A quantum dot of eleven unit cubes in two layers

Layer 1:
· A B C D
E F G · H

Layer 2:
· I · · ·
J K · · ·

Layers are stacked along z, with x to the right and y up the page. Bound the lowest eigenvalue λ of the continuum −∇² in the union of A to K, with ψ = 0 on its surface. How is the kinetic energy shared between the directions?

Bounds, including the ranges in percent, are rounded outwards (lower ones down, upper ones up). Gaps and those ranges come from the printed bounds.

Enlarging the dot lowers λ, so the enclosing 5×2×2 box gives λ ≥ π²(1/25 + 1/4 + 1/4) ≥ 5.329. The ball of the same volume 11, with a radius just under 1.3797, lies lower too (Faber–Krahn), so λ ≥ π²/1.3797² ≥ 5.184. Along a wall-to-wall chord of length ℓ, the kinetic energy is at least π²/ℓ² per unit probability. Summed over the axis-parallel chords through a point, 1/ℓ² is 1/16 + 1/4 + 1/4 = 9/16 in A; 1/9 + 1/4 + 1/4 = 11/18 in F; 1/4 + 1/4 + 1/4 = 3/4 in K; 1/16 + 1/4 + 1 = 21/16 in B and D; 1/9 + 1/4 + 1 = 49/36 in E and G; 1/4 + 1/4 + 1 = 3/2 in I and J; and no less in C and H. So λ ≥ 9π²/16 ≥ 5.551.

A plane section, which costs at least its own lowest level (certified separately), can replace two of the chords. Each cube then pays for its section and for the chord normal to it.

normal | sections and their lower bounds | a cheapest cube | λ ≥
x | AFIK 4.93; BG, DH, EJ 12.33; C 19.73 | A: 4.93 + π²/16 | 5.54
y | EFGJK 4.69; ABCDI 9.31; H 19.73 | F: 4.69 + π²/4 | 7.15
z | ABCDEFGH 4.48; IJK 9.58 | A: 4.48 + π²/4 | 6.94

The inscribed 2×2×1 box ABFG gives λ ≤ 3π²/2 ≤ 14.81. A better trial state mixes the normalized ground states of three boxes, each extended by zero: u₁ on ABFG (2×2×1, level 14.81), u₂ on AFIK (1×2×2, level 14.81) and u₃ on EFJK (2×1×2, level 14.81). Where they overlap, (∫uᵢuⱼ, ∫∇uᵢ·∇uⱼ) is (0.360, 2.67) for u₁u₂ and u₂u₃; (0.114, 0.283) for u₁u₃. These are rounded to the safe side, and ψ = 9u₁ + 10u₂ + 9u₃ has ∫ψ² ≥ 410.068 and ∫|∇ψ|² ≤ 4887.266, so λ ≤ 11.92.

Hersch's method gives each shared face its own number p, and adds p∫ψ² over that face to the energy on one side and −p∫ψ² on the other, which changes nothing in total. Each cube then separates into intervals with these Robin coefficients at their ends (∞ at walls), and λ is at least the lowest cube's level. The table gives each interval's two coefficients and its ground state, with rounded constants and coordinates measured within the cube, and adds up the exact levels, each rounded down.

cube | x ends: ground state | y | z | level ≥
A | (∞, 1.7): sin(2.22x) | (−0.7, ∞): sin(0.921(1−y)) | (∞, 1): sin(2.03z) | 4.94 + 0.84 + 4.11 = 9.89
B | (−1.7, 3.1): sinh(1.66(1−x) + 0.60) | (0.2, ∞): sin(1.69(1−y)) | (∞, ∞): sin(πz) | −2.77 + 2.85 + 9.86 = 9.94
C | (−3.1, 2.5): cosh(3.10(1−x) + 1.1) | (∞, ∞): sin(πy) | (∞, ∞): sin(πz) | −9.62 + 9.86 + 9.86 = 10.10
D | (−2.5, ∞): sinh(2.46(1−x)) | (3.1, ∞): sin(2.47(1−y)) | (∞, ∞): sin(πz) | −6.08 + 6.09 + 9.86 = 9.87
E | (∞, −1.7): sinh(1.55x) | (∞, ∞): sin(πy) | (∞, 0): sin(πz/2) | −2.42 + 9.86 + 2.46 = 9.90
F | (1.7, 1.6): cos(1.60x − 0.82) | (∞, 0.7): sin(1.92y) | (∞, 0.7): sin(1.92z) | 2.56 + 3.68 + 3.68 = 9.92
G | (−1.6, ∞): sinh(1.43(1−x)) | (∞, −0.2): sin(1.43y) | (∞, ∞): sin(πz) | −2.04 + 2.05 + 9.86 = 9.87
H | (∞, ∞): sin(πx) | (∞, −3.1): sinh(3.09y) | (∞, ∞): sin(πz) | 9.86 − 9.54 + 9.86 = 10.18
I | (∞, ∞): sin(πx) | (−1, ∞): (1−y) | (−1, ∞): (1−z) | 9.86
J | (∞, −1.7): sinh(1.55x) | (∞, ∞): sin(πy) | (0, ∞): cos(πz/2) | −2.42 + 9.86 + 2.46 = 9.90
K | (1.7, ∞): sin(2.22(1−x)) | (∞, 1): sin(2.03y) | (−0.7, ∞): sin(0.921(1−z)) | 4.94 + 4.11 + 0.84 = 9.89

Hence λ ≥ 9.86, set by I, which beats the planes' 7.15. Subdividing tightens this. Each row below uses the optimal p on its grid for the lower bound, and Rayleigh–Ritz with piecewise triquadratic functions for the upper one. Graded parts grow as 1:3:5 from both ends.

parts per side | numbers p | functions | lower | upper | gap/upper | time
1 | 13 | 27 | 9.91 | 11.19 | 11% | 10 ms
2 equal | 184 | 423 | 10.23 | 10.99 | 6.9% | 50 ms
4 equal | 1792 | 4431 | 10.54 | 10.91 | 3.4% | 0.5 s
4 graded | 1792 | 4431 | 10.63 | 10.89 | 2.4% | 0.5 s
6 graded | 6408 | 16247 | 10.74 | 10.88 | 1.3% | 2.5 s

Let T be the ground state's kinetic energy along one axis. Multiplying that term by t is the same as dividing lengths along the axis by √t, and the new level is at most 10.88 + (t − 1)T.

axis | t | lower | upper | hence
x | 0.64 | 9.16 | 9.36 | T ≤ 4.78
x | 1.44 | 11.95 | 12.26 | T ≥ 2.43
y | 0.64 | 9.15 | 9.37 | T ≤ 4.81
y | 1.44 | 12.04 | 12.31 | T ≥ 2.63
z | 0.64 | 9.10 | 9.32 | T ≤ 4.95
z | 1.44 | 12.05 | 12.33 | T ≥ 2.65

With 10.74 ≤ λ ≤ 10.88, T is 22% to 45% of λ along x (the best trial state has 33.2%), 24% to 45% of λ along y (the best trial state has 33.1%) and 24% to 47% of λ along z (the best trial state has 33.7%).